Bottom of the lowest band, from local energies, in a hexagonal lattice with space group P3̄m1

A particle in the infinite continuum has H = −∇² + V, where

V = −0.2 C₁ + 0.2 C₂
C₁ = cos x + cos y + cos(x − y)
C₂ = cos(x − z) + cos(y + z) + cos(x − y + z)

The coordinates are the phases bᵢ·r of the cell's reciprocal basis, so ∇² = ∂x² + ∂x∂y + ∂y² + 0.5∂z², with energies in units of ħ²b₁²/2m. Reciprocal vectors G = (h, j, l) have integer entries, and |G|² = h² + hj + j² + 0.5l². Bound the least energy E₀, which is measured from V's mean.

Bounds are rounded outwards (lower ones down, upper ones up). Percentages come from the printed numbers.

Term by term, V ≥ v = −(0.2×3 + 0.2×3) = −1.2. To improve on E₀ ≥ −1.2, write H = (∇ + ∇S)†·(∇ + ∇S) + ε, with S real and periodic. Here ε = V + ∇²S − |∇S|² is the local energy of exp(−S). The first term is nonnegative and annihilates exp(−S), so min ε ≤ E₀ ≤ max ε (Barta).

Build S from C₁ and C₂. Each symmetrized wave C below has −∇²C = tC, so its coefficient in ∇Cᵢ·∇Cⱼ is that in CᵢCⱼ times (tᵢ + tⱼ − t)/2.

wave | t | size at most
C₁ | 1 | 3
C₂ | 1.5 | 3
C₃ = cos z | 0.5 | 1
C₄ = cos(x + z) + cos(y − z) + cos(x − y − z) | 1.5 | 3
C₅ = cos(2x − y) + cos(x − 2y) + cos(x + y) | 3 | 3
C₆ = cos(x + 2z) + cos(y − 2z) + cos(x − y − 2z) | 3 | 3
C₇ = [cos(2x − y) + cos(x − 2y) + cos(x + y)] cos z | 3.5 | 3
C₈ = cos 2x + cos 2y + cos(2x − 2y) | 4 | 3
C₉ = cos(2x − z) + cos(2y + z) + cos(2x − 2y + z) | 4.5 | 3
C₁₀ = cos(2x − 2z) + cos(2y + 2z) + cos(2x − 2y + 2z) | 6 | 3

C₁² = 3/2 + C₁ + C₅ + (1/2) C₈, so |∇C₁|² = 3/2 + (1/2) C₁ − (1/2) C₅ − (1/2) C₈
C₁C₂ = (3/2) C₃ + C₄ + C₇ + (1/2) C₉, so ∇C₁·∇C₂ = (3/2) C₃ + (1/2) C₄ − (1/2) C₇ − (1/2) C₉
C₂² = 3/2 + C₅ + C₆ + (1/2) C₁₀, so |∇C₂|² = 9/4 − (3/4) C₁₀

For S = s₁C₁ + s₂C₂, ε has mean −1.5 s₁² − 2.25 s₂², and its terms include C₁ times −0.2 − s₁ − 0.5 s₁² and C₂ times 0.2 − 1.5 s₂.

The coefficients −0.2 and 2/15 would make ∇²S cancel V. Tuned for a term-by-term estimate, S = −0.12 C₁ + 0.13 C₂ gives
ε = −0.059625 − 0.0872 C₁ + 0.005 C₂ + 0.0468 C₃ + 0.0156 C₄ + 0.0072 C₅ − 0.0156 C₇ + 0.0072 C₈ − 0.0156 C₉ + 0.012675 C₁₀.
The waves add up to at most 0.5451 in size, so E₀ ≥ −0.605.

Tuned for the true minimum, S = −0.13 C₁ + 0.13 C₂ gives
ε = −0.063375 − 0.07845 C₁ + 0.005 C₂ + 0.0507 C₃ + 0.0169 C₄ + 0.00845 C₅ − 0.0169 C₇ + 0.00845 C₈ − 0.0169 C₉ + 0.012675 C₁₀.
At (0, 0, π/2), ε ≈ −0.286, and subdivision proves −0.327 ≤ ε ≤ 0.13 everywhere.

Since min ε is concave in S, it can be maximized numerically, and then proved by subdivision. The listed waves join S in order of their terms' sizes in the last ε above. The shortfall is measured from the upper end of −0.12666 ≤ E₀ ≤ −0.12665, which Ritz's method and a Schur complement give in 770 fully symmetric functions (the ground state is positive, so it has that symmetry).

waves in S | rounded coefficients of C₁, C₂ | E₀ ≥ | relative shortfall | time
C₁ and C₂ | −0.13, 0.13 | −0.327 | 158% | 77 ms
+ C₃, C₄ | −0.18, 0.098 | −0.233 | 84% | 81 ms
+ C₇, C₉, C₁₀ | −0.20, 0.11 | −0.185 | 46% | 0.6 s
+ C₅, C₆, C₈ | −0.21, 0.12 | −0.164 | 29% | 1.0 s
+ 10 more from the previous row's ε | −0.23, 0.12 | −0.1360 | 7.4% | 0.7 s
+ 20 more from the previous row's ε | −0.23, 0.13 | −0.1283 | 1.3% | 1.5 s

Second-order perturbation theory gives −0.2²×(3/2)/1 − 0.2²×(3/2)/1.5 ≈ −0.1000, which is provably too high, by about 21% of |E₀|.

Scale V by λ, and compare the first row's bound and relative shortfall with those of the Schur complement on the 5 functions of least t, which lowers λV among the rest to a floor proved afresh for each λ. Barta's bounds use the unrounded coefficients.

λ | E₀ at most | floor of λV | rounded coefficients in S | Barta | Schur
0.25 | −0.0064897 | −0.3 | −0.056, 0.030 | −0.02297 (254%) | −0.0064914 (0.026%)
1 | −0.12665 | −1.2 | −0.13, 0.13 | −0.327 (158%) | −0.1297 (2.4%)
4 | −2.10 | −4.8 | −0.24, 0.39 | −2.53 (20%) | −3.09 (47%)
16 | −13.52 | −19.2 | −0.46, 0.91 | −14.00 (3.6%) | −19.5 (44%)

Barta's bound is the higher only at λ = 4 and 16.